Entropy of multiple bonds with restricted valence on the square lattice

Each edge of the infinite square lattice has a bond order from 0 to 2, and the four orders at a vertex must sum to 0, 1 or 6. All such assignments have weight 1. Bound κ = lim Z^(1/N), where Z sums these weights on a rectangle of N vertices, with the outgoing edges free. The entropy per vertex is ln κ.

Bounds are rounded outwards (lower ones down, upper ones up). Gaps and percentages come from the printed numbers.

Let λₙ and μₙ be the growth factors of Z per row on an open strip and on a cylinder, with rows of n vertices. Building Z column by column instead uses a matrix S that is symmetric, because the weights are mirror symmetric. Rayleigh's principle for S, with half of a strip as trial vector, gives κ^(n−m) ≥ λₙ/λₘ for even m < n, and tr Sⁿ gives κⁿ ≤ μₙ for even n (Calkin–Wilf).

Each growth factor is the top eigenvalue of a transfer matrix T, in which a row stands for the n edges that lead to the next. Rows equivalent under spatial symmetry form one class. Entry (i, j) sums the weights of all rows of class j that can follow one of class i. Rows that are forbidden, or that nothing can follow, are left out.

With no vertices a row is one free edge, so λ₀ = 3.
Strip of 1, on 0, 1, 2: T = [3 1 1; 1 1 2; 1 2 3] has the characteristic factor x³ − 7x² + 9x + 3, so λ₁ ≈ 5.1326.
Strip of 2, on 00, 01, 02, 11, 12, 22: T = [5 4 0 1 0 1; 2 1 1 0 1 1; 0 1 4 0 2 1; 1 0 0 1 2 2; 0 1 2 1 3 2; 1 2 2 2 4 3] maps (41, 24, 28, 26, 34, 53) to (380, 221, 257, 241, 314, 492), so 257/28 ≤ λ₂ ≤ 492/53. Numerically, λ₂ ≈ 9.2446.
Cylinder of 2, joined both ways round, on 00, 01, 02, 11, 12, 22: T = [3 2 0 1 0 1; 1 1 0 0 1 0; 0 0 1 0 0 0; 1 0 0 1 0 2; 0 1 0 0 2 0; 1 0 0 2 0 3] has the characteristic factor x⁵ − 10x⁴ + 29x³ − 19x² − 14x − 1, so μ₂ ≈ 5.3000.
Strip of 3, on 000, 001, 002, 010, 011, 012, 020, 021, 022, 101, 102, 111, 112, 121, 122, 202, 212, 222: T = [8 6 0 4 4 0 0 0 0 1 0 1 0 0 0 0 0 1; 3 1 2 2 1 0 0 0 0 0 1 0 0 0 1 0 0 1; 0 2 5 0 0 2 0 0 1 1 2 0 1 0 1 0 0 1; 4 4 0 0 0 0 0 0 2 1 0 0 0 0 0 0 1 0; 2 1 0 0 0 0 0 1 1 0 0 0 1 0 0 0 1 1; 0 0 2 0 0 1 1 1 1 0 1 0 1 0 1 0 1 1; 0 0 0 0 0 2 1 0 4 0 0 0 0 0 2 1 0 0; 0 0 0 0 1 1 0 2 4 0 1 0 0 1 1 1 1 0; 0 0 1 1 1 1 2 4 3 0 1 0 1 1 1 1 1 1; 1 0 2 1 0 0 0 0 0 0 0 0 0 1 2 0 0 1; 0 1 2 0 0 1 0 1 1 0 0 0 0 1 2 1 0 1; 1 0 0 0 0 0 0 0 0 0 0 1 2 0 2 0 1 2; 0 0 1 0 1 1 0 0 1 0 0 1 2 1 3 0 1 2; 0 0 0 0 0 0 0 2 2 1 2 0 2 0 0 1 2 1; 0 1 1 0 0 1 1 1 1 1 2 1 3 0 2 1 2 2; 0 0 0 0 0 0 1 2 2 0 2 0 0 1 2 3 1 1; 0 0 0 1 2 2 0 2 2 0 0 1 2 2 4 1 1 2; 1 2 2 0 2 2 0 0 2 1 2 2 4 1 4 1 2 3] maps (32, 16, 17, 16, 12, 13, 11, 14, 21, 11, 13, 14, 18, 15, 23, 17, 26, 37) to (526, 263, 279, 271, 196, 210, 184, 231, 348, 180, 213, 228, 297, 249, 386, 282, 425, 614), so 210/13 ≤ λ₃ ≤ 271/16. Numerically, λ₃ ≈ 16.519.
Cylinder of 3, on 000, 001, 002, 011, 012, 022, 111, 112, 122, 222: T = [4 6 0 3 0 0 1 0 0 1; 2 2 0 1 0 0 0 0 1 0; 0 0 1 0 0 1 0 0 0 0; 1 1 0 0 0 0 0 1 0 1; 0 0 0 0 1 1 0 0 1 0; 0 0 1 0 2 1 0 1 1 1; 1 0 0 0 0 0 1 0 3 0; 0 0 0 1 0 1 0 2 0 1; 0 1 0 0 2 1 1 0 3 0; 1 0 0 3 0 3 0 3 0 1] maps (243, 101, 4, 59, 10, 27, 54, 30, 42, 87) to (1896, 789, 31, 461, 79, 210, 423, 233, 328, 678), so 31/4 ≤ μ₃ ≤ 79/10. Numerically, μ₃ ≈ 7.8055.

Each eigenvalue lies between a Rayleigh quotient and the largest ratio (Tv)ᵢ/vᵢ of a positive vector (Collatz–Wielandt), and what follows uses those enclosures unrounded, or the exact values. The table skips some odd n, takes the best m, and gives the least gap so far in ln κ over the entropy, Δ ≈ 0.663 per vertex.
n | m | κ ≥ | κ ≤ | gap/Δ | time
1 | 0 | 1.7108 | – | – | <0.01 s
2 | 0 | 1.7554 | 2.3022 | 41% | <0.01 s
3 | 2 | 1.7869 | – | 38% | <0.01 s
4 | 2 | 1.7915 | 1.9617 | 14% | <0.01 s
5 | 4 | 1.8060 | – | 12% | <0.01 s
6 | 4 | 1.8223 | 1.9416 | 9.6% | 0.01 s
8 | 6 | 1.9127 | 1.9406 | 2.2% | 0.1 s
10 | 8 | 1.9382 | 1.9405 | 0.18% | 0.8 s
12 | 10 | 1.94022 | 1.94047 | 0.019% | 12 s

In ln κ, the row n = 4 lies 12% of Δ below the best lower bound and 1.6% above the best upper one, whereas the naive λ₄^(1/4) = 2.334 lies 28% above the upper. The trial vector may also weight the states 0, 1, 2 along each side of the strip: (2, 1, 0) lifts √(λ₂/λ₀) from 1.7554 to 1.9360, and (2, 1, 0) lifts λ₃/λ₂ from 1.78692 to 1.94030.

Altogether 1.94030 ≤ κ ≤ 1.94047, so 0.662842 ≤ ln κ ≤ 0.662931. Averaging each vertex weight independently, like Pauling, gives κ ≈ 9 × 15/81 = 1.6667, whose logarithm lies 23% of Δ below the lower bound.